Bound states of a network with two attractive vertices and two leads

The wires are AB, AC of length 1; BF of length 2; CD, CE, DF of length 3. Half-infinite leads start at A and F. A continuous ψ has the energy ∫ψ′² + Σαψ(vertex)², with α = −1 at B and D; α = 0 at E and F; α = 2 at A and C. Count the levels λ = −κ² below the continuum, and bound them.

Bounds on λ and κ are rounded outwards (lower ones down, upper ones up), and for the supersolution κ coth κℓ is rounded down and κ/sinh κℓ up. Percentages and factors come from the printed bounds, and are rounded up.

For given vertex values, named after the vertices, the least energy is approached with ψ linear on the wires and nearly constant on the leads:

4A² + B²/2 + 11C²/3 − D²/3 + E²/3 + 5F²/6 − 2AB − 2AC − BF − 2CD/3 − 2CE/3 − 2DF/3
= (1/3)(E − C)² + 4(A − B/4 − C/4)² + (1/4)(B − C − 2F)² + (17/6)(C − 2D/17 − 3F/17)² − (19/51)(D + 20F/19)² + (3/19)F².

With one negative square, there is exactly one negative level.

Cutting every wire at its midpoint lowers all levels, and forcing ψ = 0 at a vertex's neighbours raises the lowest. Either way, each attractive vertex is left at the centre of a star, whose κ solves one equation.

vertex | cut star | pinned star
B | κ[tanh(κ/2) + tanh(κ)] = 1, κ ≤ 0.888 | unbound: Σ1/ℓ = 3/2 ≥ 1
D | κ[2 tanh(3κ/2)] = 1, κ ≤ 0.661 | κ[2 coth(3κ)] = 1, κ ≥ 0.429

So −0.789 ≤ λ₁ ≤ −0.184.

For given vertex values, the least energy plus κ²∫ψ² is a quadratic form. Its matrix Q has the diagonal α + κ×(leads) + Σκ coth κℓ and the off-diagonals −κ/sinh κℓ. At κ = 0.48, (κ coth κℓ, κ/sinh κℓ) is (1.075, 0.963) for ℓ = 1; (0.644, 0.431) for ℓ = 2; (0.537, 0.241) for ℓ = 3. Rounded down and applied to (2, 6, 2, 23, 1, 5), Q gives

A: 4.630×2 − 0.963×(6 + 2) = 1.556
B: 0.719×6 − 0.963×2 − 0.431×5 = 0.233
C: 4.149×2 − 0.963×2 − 0.241×(23 + 1) = 0.588
D: 0.074×23 − 0.241×(2 + 5) = 0.015
E: 0.537×1 − 0.241×2 = 0.055
F: 1.661×5 − 0.431×6 − 0.241×23 = 0.176

Such a positive vector with no negative row (a supersolution) makes Q positive semidefinite, so λ₁ ≥ −0.2304. In general Q has one negative pivot for each level below −κ². Take the pivots from A to F.

At κ = 0.475 they are 4.62, 0.515, 3.86, 0.051, 0.514, 0.021, and at 0.474 the negative one is F's −0.026, so −0.22563 ≤ λ₁ ≤ −0.22467.

Against that upper bound, κ² of the deepest cut star overstates the binding energy by at most a factor of 3.6, and the supersolution, with κ set just above the numerical ground state's, overstates it by at most 2.6%.

With R the inverse of the zero-energy form's matrix, changing one α by −1/Rᵥᵥ makes that form singular, and a level passes through zero.

vertex | α | Rᵥᵥ | the count becomes
A | 2 | 7/3 | 2 for α < 11/7 ≈ 1.57
B | −1 | 31 | 2 for α < −32/31 ≈ −1.03
C | 2 | 1/3 | 2 for α < −1
D | −1 | 13/3 | 2 for α < −16/13 ≈ −1.23
E | 0 | 10/3 | 2 for α < −3/10 ≈ −0.300
F | 0 | 19/3 | 2 for α < −3/19 ≈ −0.158